Weighted clusters for the spin-1/2 XY model on the staggered dimer square lattice, J = (1, 0.3, 0.4), Δ = 0

Spins 1/2 sit on the infinite staggered dimer square lattice. Its 2D cell has two sites (A1, A2), and A2(−1,1) is A2 shifted by (−1,1) cells. Each cell's four bonds form three symmetry classes:
class 1, J₁ = 1: A1–A2 (making dimers)
class 2, J₂ = 0.3: A1–A2(−1,1) (making dimers)
class 3, J₃ = 0.4: A1–A2(−1,0), A1–A2(0,1) (making chains)
H = Σ J (SˣᵢSˣⱼ + SʸᵢSʸⱼ + Δ SᶻᵢSᶻⱼ) counts each bond once, with Δ = 0 and ħ = 1. Bound the ground-state energy per site, e.

Bounds are rounded outwards (lower ones down, upper ones up). Gaps and percentages come from the printed numbers.

Let t₁, t₂, t₃ be the means of ⟨SˣSˣ + SʸSʸ⟩ over each class and z₁, z₂, z₃ those of ⟨SᶻSᶻ⟩ over each class. Then e = 0.5 t₁ + 0.15 t₂ + 0.4 t₃. One bond splits by its total Sᶻ, with levels −0.5, 0.5, 0 in class 1; −0.15, 0.15, 0 in class 2; −0.2, 0.2, 0 in class 3. Term by term, e ≥ −(1/2) × 0.5 − (1/2) × 0.15 − 0.2 = −0.5250.

Any state bounds e from above. These repeat a unit along the given cell vectors, perhaps with commuting or disjoint gates on top, so that interval arithmetic can evaluate them on the infinite lattice.
optimized unit | repeated by | e ≤
two unentangled spins | (1,0) (0,1) | −0.2625 + 10⁻⁶
two spins with 4 commuting gates exp(−iθSᶻSᶻ), one a bond, in local axes | (1,0) (0,1) | −0.2965
one 16-site cluster | (3,−2) (1,2) | −0.2965
one 16-site cluster joined by three 4-site gates | (3,−2) (1,2) | −0.2996

For Anderson's cluster bound, spread one cell's total couplings, 1 for t₁, 0.3 for t₂, 0.8 for t₃, 0 for z₁, 0 for z₂ and 0 for z₃, over the matching terms in a cluster, to make an operator W. Averaged over its symmetry copies, ⟨W⟩ = 2e in the ground state, so e ≥ λ/2 for its lowest eigenvalue λ. The weights can be tuned, and other terms added with weights that cancel over equivalent places, since neither changes that average. These are six of 50 clusters tried with tuned weights, each the best trade-off of bound and simplicity in its size range, except V, picked as a weaker contrast:
I, A1 with its four neighbours and one further site: A1, A2(−1,1), A2, A1(−1,1), A2(−1,0), A2(0,1)
II, a class-2 bond with its six neighbours: A1, A2(−1,1), A2, A1(−1,1), A1(−1,0), A1(0,1), A2(−1,0), A2(0,1)
III, A1 with its four neighbours and five further sites: A1, A2(−1,1), A2, A1(−1,1), A2(−1,0), A2(0,1), A1(−1,0), A1(0,1), A1(1,0), A1(0,−1)
IV, a class-1 bond with its six neighbours and four further sites: A1, A2, A1(1,−1), A2(−1,1), A1(1,0), A1(0,−1), A2(−1,0), A2(0,1), A1(−1,0), A1(0,1), A2(1,0), A2(0,−1)
V, a class-1 bond with its six neighbours and four further sites: A1, A2, A1(1,−1), A2(−1,1), A1(1,0), A1(0,−1), A2(−1,0), A2(0,1), A1(1,1), A1(−1,−1), A2(1,1), A2(−1,−1)
VI, a class-1 bond with its six neighbours and six further sites: A1, A2, A1(1,−1), A2(−1,1), A1(−1,1), A2(1,−1), A1(1,0), A1(0,−1), A2(−1,0), A2(0,1), A1(−1,0), A1(0,1), A2(1,0), A2(0,−1)

The table has certified lower bounds on e, with the number of free weights in brackets. The gap is from a row's best bound to the best trial state's energy, relative to that energy's magnitude, 0.2996.
cluster | sites | bonds by class | equal weights | tuned weights | added pair terms | added four-site terms | gap | seconds
I | 6 | 2+1+2 | −0.3534 | −0.3370 (2) | −0.3365 (6) | −0.3365 (8) | 12% | 0.3
II | 8 | 4+1+4 | −0.3264 | −0.3232 (2) | −0.3218 (4) | −0.3218 (6) | 7.4% | 0.7
III | 10 | 4+3+6 | −0.3268 | −0.3173 (10) | −0.3144 (28) | not run | 4.9% | 1
IV | 12 | 5+4+8 | −0.3276 | −0.3141 (6) | −0.3131 (14) | not run | 4.5% | 2
V | 12 | 3+4+8 | −0.3456 | −0.3245 (6) | −0.3160 (14) | not run | 5.5% | 3
VI | 14 | 7+4+8 | −0.3170 | −0.3115 (8) | −0.3107 (26) | not run | 3.7% | 10
On VI, tuned weights close 32% of the gap from −0.3170 and added pair terms 4.6%. The 10 sites of III beat the 12 of V by 0.0016.

Number the sites of VI from 1 to 14. Each row's terms share its weight evenly.
for | terms | equal weight | mean in a ground state of that W | tuned weight
t₁ | 1–2 | 1/7 | −0.313 | 0.66
t₁ | 3–6, 4–5 | 2/7 | −0.379 | 0.11
t₁ | 7–13, 8–14, 9–11, 10–12 | 4/7 | −0.378 | 0.23
t₂ | 1–4, 2–3 | 0.15 | −0.230 | 0.31
t₂ | 7–10, 8–9 | 0.15 | −0.217 | −0.01
t₃ | 1–9, 1–10, 2–7, 2–8 | 0.4 | −0.254 | 0.81
t₃ | 3–13, 3–14, 4–11, 4–12 | 0.4 | −0.241 | −0.01
z₁ | 1–2 | 0 | −0.077 | −0.06
z₁ | 3–6, 4–5 | 0 | −0.132 | 0
z₁ | 7–13, 8–14, 9–11, 10–12 | 0 | −0.134 | 0.06
z₂ | 1–4, 2–3 | 0 | −0.025 | −0.05
z₂ | 7–10, 8–9 | 0 | −0.028 | 0.05
z₃ | 1–9, 1–10, 2–7, 2–8 | 0 | −0.042 | −0.12
z₃ | 3–13, 3–14, 4–11, 4–12 | 0 | −0.040 | 0.12
Equal weights let t₁ be −0.379 on 3–6 but −0.313 on the equivalent 1–2. Tuning gives these two terms the weights 0.055 and 0.66, and both means become −0.363 in a mixture of the tuned W's lowest states. For total Sᶻ = 0, 1, 2, 3, 4, W's lowest levels are −0.6228, −0.6170, −0.5991, −0.5668, −0.5171, and no other sector goes below the least of them. With these rounded weights, interval Cholesky factorization proves W ≥ −0.6229, so e ≥ −0.3115.

That optimum still tells apart operators that the lattice makes equivalent. Added terms equalize the set below, the best of up to four tried, using three of the 18 further free weights.
added terms | mean beforehand | weight
SˣSˣ + SʸSʸ on 1–7, 1–8, 2–9, 2–10 | 0.219 | 0.02
SˣSˣ + SʸSʸ on 1–11, 1–12, 2–13, 2–14 | 0.213 | −0.23
SˣSˣ + SʸSʸ on 3–7, 3–8, 4–9, 4–10 | 0.219 | 0.06
SˣSˣ + SʸSʸ on 5–11, 5–12, 6–13, 6–14 | 0.223 | 0.15
The 14 earlier weights are now 0.83, 0.24, −0.07, 0.3, 0, 0.47, 0.33, −0.27, −0.07, 0.34, 0, 0, 0.17, −0.17. With this rounding, W ≥ −0.6217, so e ≥ −0.3109, a gain of 0.0006. The table's −0.3107 comes from a separate certificate, with all 26 free weights tuned to seven decimals.

The best lower bound is the table's entry for VI with added pair terms, whose certificate isn't printed. So −0.3107 ≤ e ≤ −0.2996, which is 0.0371 to 0.0482 below the unentangled state's −0.2625. Quantum Monte Carlo on 968 sites at temperature 1/40 gives an uncertified −0.3019 ± 0.0001, 79% of the way from the lower bound to the upper.
uncertified mean | optimum of cluster VI | best trial state | difference × coefficient in e
t₁ | −0.3652 | −0.3581 | 0.0036
t₂ | −0.2218 | −0.2113 | 0.0016
t₃ | −0.2370 | −0.2223 | 0.0059
z₁ | −0.1202 | −0.1133 | 0.0000
z₂ | −0.0217 | −0.0160 | 0.0000
z₃ | −0.0297 | −0.0235 | 0.0000
The last column adds up to 0.0111, which is cluster VI's gap.

Retuning cluster IV, without added terms, at other values of Δ gives these bounds, beside some of its uncertified means:
Δ | e ≥ | z₁ | z₂ | z₃
−0.6 | −0.2766 | −0.06 | −0.02 | −0.03
−0.4 | −0.2870 | −0.08 | −0.02 | −0.03
−0.2 | −0.2995 | −0.10 | −0.02 | −0.03
0.2 | −0.3309 | −0.14 | −0.03 | −0.04
0.4 | −0.3499 | −0.16 | −0.04 | −0.04
0.8 | −0.3949 | −0.19 | −0.06 | −0.06
Used as a trial state at another Δ, the original ground state has energy e + (0.5 z₁ + 0.15 z₂ + 0.4 z₃)(Δ), which can't be below that row's bound. Since e ≤ −0.2996, Δ = 0.8 gives 0.5 z₁ + 0.15 z₂ + 0.4 z₃ ≥ (−0.3949 + 0.2996)/0.8 ≥ −0.120 and Δ = −0.6 gives 0.5 z₁ + 0.15 z₂ + 0.4 z₃ ≤ (−0.2766 + 0.2996)/(−0.6) ≤ −0.038.